Barta bounds for the 5fπ level of LiH³⁺ at R = 6

An electron in ℝ³ has H = −½Δ − 3/r_A − 1/r_B in atomic units, with A and B fixed 6 apart. With ξ = (r_A+r_B)/6 and η = (r_B−r_A)/6, 5fπ is ρe^(iφ)f(ξ)g(η), in cylindrical ρ and φ, where f has one node and g has 2 nodes. We enclose its energy E without any integral.

Bounds are rounded outwards (lower ones down, upper ones up). Gaps come from the printed bounds.

For E = −(1/18)p², 2r_Ar_B(H−E) acts on fg as the sum of
X = −(ξ²−1)∂² − 4ξ∂ + p²(ξ²−1) − 24ξ and Y = −(1−η²)∂² + 4η∂ + p²(1−η²) − 12η.
X's second eigenvalue α and Y's third β grow with p and cancel at 5fπ, so α + β ≥ 0 at some p proves E ≥ −(1/18)p². Barta's inequality, applied between the nodes, keeps them within the ranges of Xf/f and Yg/g for trial functions with the right numbers of nodes. These ratios have poles unless Xf and Yg vanish at the nodes.

From below, take p = 2.429, t = (ξ−1)/(ξ+1) in [0,1), and f = (ξ+1)^(2.941) e^(−2.429ξ)h(t). Then Xf/f has the term (4.858×4.941 − 24)ξ ≥ 0.003378, and the rest is −20.1694 − 11.5905t − [t(1−t)²h″ + (2 − 5.834t − 5.882t²)h′]/h. Put h = (t−0.2856)exp(∫v dt) with v ≈ 0.5007, which makes Xf vanish at 0.2856. That makes the rest
−14.1680 − 1.3212t + 2.4452t² − 0.2507t³,
whose turning and end values are −14.1680 at t = 0, −14.3517 at 0.28 and −13.2947 at 1. Adding the ξ term's 0.003378, α ≥ −14.349.
Put g = (η−0.04)(η−0.734)exp(∫v dη) with v = ℓ + (η−0.04)(η−0.734)(−0.134), where ℓ ≈ 1.5083 + 0.3180η has the least degree that makes Yg vanish at 0.04 and 0.734. Then Yg/g = 5.9000 − 12η − 5.9000η² − (1−η²)(2.6850 + 1.0010η − 0.2253η² − 0.1130η³ + 0.0180η⁴) + 4η(1.5044 + 0.4218η − 0.134η²) − (−11.1990 − 7.0617η − 1.4796η² + 0.536η³), the last bracket coming from differentiating the factor (η−0.04)(η−0.734). That is
14.4141 + 0.0782η + 0.1769η² + 0.0420η³ − 0.2432η⁴ − 0.1130η⁵ + 0.0180η⁶,
whose turning and end values are 14.3584 at η = −1, 14.4960 at 0.65 and 14.3729 at 1. So β ≥ 14.358, α + β ≥ 0.009, and E ≥ −(1/18)(2.429)² ≥ −0.3278. Here and below, coefficients are shown rounded, but each step and value uses the exact ones.

From above, take p = 2.4, and f = (ξ+1)^(3) e^(−2.4ξ)h(t). Then Xf/f has the term (4.8×5 − 24)ξ = 0, and the rest is −20.4 − 12t − [t(1−t)²h″ + (2 − 5.6t − 6t²)h′]/h. Put h = (t−0.2907)exp(∫v dt) with v ≈ 0.4614, which makes Xf vanish at 0.2907. That makes the rest
−14.4428 − 2.0518t + 2.2713t² − 0.2129t³,
whose turning and end values are −14.4428 at t = 0, −14.9280 at 0.48 and −14.4362 at 1. So α ≤ −14.436.
Put g = (η−0.037)(η−0.733)exp(∫v dη) with v = ℓ + (η−0.037)(η−0.733)(−0.119), where ℓ ≈ 1.4992 + 0.3170η has the least degree that makes Yg vanish at 0.037 and 0.733. Then Yg/g = 5.76 − 12η − 5.76η² − (1−η²)(2.6464 + 0.9845η − 0.1891η² − 0.0972η³ + 0.0142η⁴) + 4η(1.4959 + 0.4086η − 0.119η²) − (−11.1990 − 6.9608η − 1.4512η² + 0.476η³)
= 14.3126 − 0.0400η + 0.1611η² + 0.1298η³ − 0.2032η⁴ − 0.0972η⁵ + 0.0142η⁶,
whose turning and end values are 14.2922 at η = −1, 14.3486 at −0.58, 14.3103 at 0.11, 14.3446 at 0.69 and 14.2771 at 1. So β ≤ 14.349, α + β ≤ −0.087, and E ≤ −(1/18)(2.4)² ≤ −0.3200.

At p = 2.429, α's floor −14.349 becomes −16.51 with the node 0.2856 at 0.2756 and −15.03 with the node 0.2856 at 0.2956. At p = 2.429, β's floor 14.358 becomes 12.80 with the node 0.04 at −0.01, 11.34 with the node 0.04 at 0.09, 7.52 with the node 0.734 at 0.684, 9.23 with the node 0.734 at 0.784 and 13.39 without the coefficient −0.134. Without (ξ+1)^(2.941), Xf/f would fall like −14.284ξ and give no bound.

Tuning p, the nodes and the polynomials in the two exponents, of the listed degrees in t and η, gives these bounds on E. It starts from a fit to the finite-difference results below. The slack is how far the floors lie under α and β at the true p.
degrees | lower | upper | gap/(−E) | slack under α, β | time
1, 2 | −0.333 | −0.318 | 4.6% | 0.08, 0.4 | 70 ms
1, 3 | −0.3272 | −0.3213 | 1.8% | 0.08, 0.03 | 70 ms
2, 4 | −0.32603 | −0.32563 | 0.12% | 0.02, 0.002 | 60 ms
2, 5 | −0.32602 | −0.32566 | 0.11% | 0.02, 0.001 | 70 ms
3, 6 | −0.325783 | −0.325753 | 0.0092% | 0.0002, 0.0001 | 80 ms
4, 8 | −0.3257781 | −0.3257769 | 0.00037% | 5×10⁻⁵, 5×10⁻⁶ | 0.1 s
5, 10 | −0.325777387 | −0.325777295 | 2.8×10⁻⁵% | 2×10⁻⁶, <10⁻⁶ | 0.1 s

Finite differences, uncertified, give E ≈ −0.325777 and α = −β ≈ −14.39, with f vanishing at t ≈ 0.287 and g vanishing at η ≈ 0.038 and 0.734.